The Ising ferromagnet in a field on a three-dimensional net with coordination 5 and 6, from its Lee–Yang zeros

The infinite net has sites A, B, C and D in each cell (r₁,r₂,r₃). The bonds are A–B, A–C, A–C(0,−1,0), A–C(0,0,−1), A–C(0,−1,−1), B–D, B–D(0,−1,0), B–D(0,0,−1), B–D(0,−1,−1), C–D, C–D(−1,0,0) and their translates, where a bare letter means cell 0. Relative to all spins up, each bond of unlike spins has weight u = e^(−2βJ) = 3/4, and each down spin z = e^(−2βh) = 1/2. Bound p = lim (ln Z)/N per site.

Bounds are rounded outwards (lower ones down, upper ones up), and the table's gaps come from the printed numbers.

By Lee and Yang all zeros lie at z = e^(iθ), so p is the mean of g(x) = ½ ln(1/4 + (1/2)x) over x = 2 − 2cos θ in [0, 4], and g's derivatives alternate in sign. The cluster expansion p = Σ bₖzᵏ gives cₖ = ⟨cos kθ⟩ = −k bₖ, and then ⟨x⟩ = 2 − 2c₁, ⟨x²⟩ = 6 − 8c₁ + 2c₂, and so on.

A cell has two sites of coordination 5 and two sites of coordination 6, eleven bonds, no triangles and eight four-rings. Expanding the density of down spins on Weitz's tree of self-avoiding walks gives, per cell of four sites:
4b₁ = 2u⁵ + 2u⁶, so c₁ ≈ −0.2076
4b₂ = u⁸ + 8u⁹ − 8u¹¹ − 3u¹², so c₂ ≈ −0.1339
4b₃ = 20u¹² + 26u¹³ − 46u¹⁴ − (184/3)u¹⁵ + 20u¹⁶ + 36u¹⁷ + (20/3)u¹⁸, so c₃ ≈ −0.09046
4b₄ = 8u¹⁴ + 32u¹⁵ + (279/2)u¹⁶ − 64u¹⁷ − 538u¹⁸ − 112u¹⁹ + 625u²⁰ + 304u²¹ − 218u²² − 160u²³ − (35/2)u²⁴, so c₄ ≈ −0.06514
4b₅ = 48u¹⁷ + 102u¹⁸ + 372u¹⁹ + 352u²⁰ − 2376u²¹ − 3230u²² + 3984u²³ + 6764u²⁴ − (9428/5)u²⁵ − 5730u²⁶ − 844u²⁷ + 1692u²⁸ + 702u²⁹ + (252/5)u³⁰, so c₅ ≈ −0.04027
4b₆ = 6u¹⁸ + 24u¹⁹ + 134u²⁰ + 640u²¹ + 868u²² + 1504u²³ − (17621/3)u²⁴ − 23976u²⁵ + 3924u²⁶ + (203144/3)u²⁷ + 23879u²⁸ − 81952u²⁹ − 52772u³⁰ + 42112u³¹ + 41262u³² − (9056/3)u³³ − 11274u³⁴ − 3048u³⁵ − 154u³⁶, so c₆ ≈ −0.02276
The next cₖ are about −0.00736, 0.00374.

For k = 0, 1, …, the moments mₖ = ⟨xᵏ⟩ begin 1, 9893/4096, then about 7.39325, 24.8029, 87.0723, 313.983. The means of (4 − x)xᵏ begin 6491/4096, then about 2.26788, 4.77013, 12.1393, 34.3063. These means, and the rules and series below, use the unrounded cₖ.

A Gauss, Radau or Lobatto rule replaces the spectrum by a few weighted nodes with the same moments up to order K, fixing none, one or both ends of x's range as nodes. The others are the roots of a polynomial that is orthogonal under the weight which vanishes at those ends. The rule integrates a Hermite interpolant of g, whose remainder has one sign, so rules with a node at 0 give lower bounds and the others upper bounds.
K = 1: Lobatto gives 0.3962 g(0) + 0.6038 g(4) ≈ −0.275 + 0.245, so p ≥ −0.030.
   Gauss gives g(2.415), so p ≤ 0.189.
K = 2: Radau gives 0.21096 g(0) + 0.7890 g(3.061) ≈ −0.1462 + 0.2276, so p ≥ 0.081.
   Radau gives 0.6169 g(1.431) + 0.3831 g(4) ≈ −0.0108 + 0.1553, so p ≤ 0.145.
K = 3: Lobatto gives 0.1266 g(0) + 0.5685 g(2.103) + 0.3049 g(4) ≈ −0.0878 + 0.0749 + 0.1236, so p ≥ 0.110.
   Gauss, from the roots of x² − 4.45359x + 3.36343, gives 0.42538 g(0.96379) + 0.57462 g(3.4898) ≈ −0.06638 + 0.19841, so p ≤ 0.133.
K = 4: Radau, from the roots of x² − 5.13366x + 5.44515, gives 0.080650 g(0) + 0.43374 g(1.4975) + 0.48561 g(3.6362) ≈ −0.0559 − 0.0003 + 0.1764, so p ≥ 0.1202.
   Radau, from the roots of x² − 3.48476x + 1.97693, gives 0.3140 g(0.7133) + 0.44985 g(2.7714) + 0.23614 g(4) ≈ −0.07847 + 0.11068 + 0.09575, so p ≤ 0.1280.

Gaps are relative to the last row's midpoint, p ≈ 0.126.
K | p ≥ | p ≤ | gap/p
5 | 0.1235 | 0.1266 | 2.5%
6 | 0.1248 | 0.1260 | 0.95%
7 | 0.12533 | 0.12580 | 0.37%
8 | 0.12552 | 0.12572 | 0.16%
These rules and 8 exact moments took 2 s. Up to K = 1 the lower rules don't beat the trivial p ≥ 0. The cluster expansion begins with about 0.10382 + 0.016743 + 0.0037691 + 0.0010179 ≈ 0.1254. Over a range of z, K = 8 gives:
z | p ≥ | p ≤
1/10 | 0.021465 | 0.021466
1/4 | 0.056639 | 0.056640
1/2 | 0.12552 | 0.12572
3/4 | 0.2099 | 0.2144
9/10 | 0.262 | 0.280

The magnetization is M = ⟨(3/4)/(1/4 + (1/2)x)⟩. That function's derivatives have the opposite signs, so the K = 8 rules swap sides and give 0.6906 ≤ M ≤ 0.6937. Using only |cₖ| ≤ 1 beyond order 8 would leave a gap of 0.00079 in p, 4.0 times the one in the row K = 8.